Barta bounds for the 4fδ level of He⁺ beside an antiproton at R = 5

An electron in ℝ³ has H = −½Δ − 2/r_A + 1/r_B in atomic units, with A and B fixed 5 apart. With ξ = (r_A+r_B)/5 and η = (r_B−r_A)/5, 4fδ is ρ²e^(2iφ)f(ξ)g(η), in cylindrical ρ and φ, where f has no node and g has one node. We enclose its energy E without any integral.

Bounds are rounded outwards (lower ones down, upper ones up). Gaps come from the printed bounds.

For E = −(2/25)p², 2r_Ar_B(H−E) acts on fg as the sum of
X = −(ξ²−1)∂² − 6ξ∂ + p²(ξ²−1) − 5ξ and Y = −(1−η²)∂² + 6η∂ + p²(1−η²) − 15η.
X's lowest eigenvalue α and Y's second β grow with p and cancel at 4fδ, so α + β ≥ 0 at some p proves E ≥ −(2/25)p². Barta's inequality, applied between the nodes, keeps them within the ranges of Xf/f and Yg/g for trial functions with the right numbers of nodes. These ratios have poles unless Xf and Yg vanish at the nodes.

From below, take p = 0.644, t = (ξ−1)/(ξ+1) in [0,1), and f = (ξ+1)^(0.882) e^(−0.644ξ)h(t). Then Xf/f has the term (1.288×3.882 − 5)ξ ≥ 0.000016, and the rest is −3.7820 − 2.5419t − [t(1−t)²h″ + (3 − 2.812t − 2.764t²)h′]/h. Put h = exp(∫v dt) with v = 0.388. That makes the rest
−4.9460 − 1.6014t + 1.3735t² − 0.1505t³,
whose turning and end values are −4.9460 at t = 0, −5.4480 at 0.65 and −5.3245 at 1. Adding the ξ term's 0.000016, α ≥ −5.448.
Put g = (η−0.451)exp(∫v dη) with v = ℓ + (η−0.451)(−0.26 + 0.074η), where ℓ ≈ 1.6985 has the least degree that makes Yg vanish at 0.451. Then Yg/g = 0.4147 − 15η − 0.4147η² − (1−η²)(3.0035 − 0.9174η + 0.3548η² − 0.0434η³ + 0.0055η⁴) + 6η(1.8157 − 0.2934η + 0.074η²) − (−8.0520 − 3.2489η + 0.52η² − 0.148η³), the last bracket coming from differentiating the factor (η−0.451). That is
5.4633 + 0.0607η − 0.0463η² − 0.2820η³ + 0.3493η⁴ − 0.0434η⁵ + 0.0055η⁶,
whose turning and end values are 6.0365 at η = −1, 5.4509 at −0.26, 5.4725 at 0.27, 5.4634 at 0.67 and 5.5071 at 1. So β ≥ 5.450, α + β ≥ 0.002, and E ≥ −(2/25)(0.644)² ≥ −0.033179. Here and below, coefficients are shown rounded, but each step and value uses the exact ones.

From above, take p = 0.63, and f = (ξ+1)^(0.96) e^(−0.63ξ)h(t). Then Xf/f has the term (1.26×3.96 − 5)ξ ≤ −0.0104, and the rest is −4.090 − 2.842t − [t(1−t)²h″ + (3 − 2.6t − 2.92t²)h′]/h. Put h = exp(∫v dt) with v = 0.5. That makes the rest
−5.590 − 1.792t + 1.96t² − 0.25t³,
whose turning and end values are −5.590 at t = 0, −6.027 at 0.51 and −5.671 at 1. Adding the ξ term's −0.0104, α ≤ −5.60.
Put g = (η−0.45)exp(∫v dη) with v = ℓ + (η−0.45)(−0.3 + 0.1η), where ℓ ≈ 1.693 has the least degree that makes Yg vanish at 0.45. Then Yg/g = 0.397 − 15η − 0.397η² − (1−η²)(2.996 − 1.061η + 0.485η² − 0.069η³ + 0.01η⁴) + 6η(1.828 − 0.345η + 0.1η²) − (−8.124 − 3.186η + 0.6η² − 0.2η³)
= 5.525 + 0.213η − 0.556η² − 0.192η³ + 0.475η⁴ − 0.069η⁵ + 0.01η⁶,
whose turning and end values are 5.501 at η = −1, 5.295 at −0.69, 5.544 at 0.18, 5.401 at 0.93 and 5.406 at 1. So β ≤ 5.55, α + β ≤ −0.05, and E ≤ −(2/25)(0.63)² ≤ −0.0317.

At p = 0.644, α's floor −5.448 becomes −6.33 without the coefficient 0.388. At p = 0.644, β's floor 5.450 becomes 2.94 with the node 0.451 at 0.401, 3.54 with the node 0.451 at 0.501, 4.81 without the coefficient −0.26 and 5.26 without the coefficient 0.074. Without (ξ+1)^(0.882), Xf/f would fall like −1.136ξ and give no bound.

Tuning p, the nodes and the polynomials in the two exponents, of the listed degrees in t and η, gives these bounds on E. It starts from a fit to the finite-difference results below. The slack is how far the floors lie under α and β at the true p.
degrees | lower | upper | gap/(−E) | slack under α, β | time
0, 1 | −0.0367 | −0.0204 | 49% | 0.9, 0.6 | 30 ms
0, 2 | −0.0354 | −0.0259 | 29% | 0.9, 0.09 | 40 ms
1, 3 | −0.03316 | −0.03219 | 2.9% | 0.01, 0.01 | 60 ms
1, 4 | −0.03314 | −0.03232 | 2.5% | 0.01, 0.003 | 60 ms
2, 5 | −0.033103 | −0.033081 | 0.066% | 0.002, 0.0004 | 70 ms
3, 7 | −0.0330969 | −0.0330949 | 0.0060% | 7×10⁻⁵, 2×10⁻⁵ | 80 ms
4, 9 | −0.033096624 | −0.033096535 | 0.00027% | 1×10⁻⁵, 1×10⁻⁶ | 0.1 s

Finite differences, uncertified, give E ≈ −0.0330966 and α = −β ≈ −5.468, with g vanishing at η ≈ 0.451.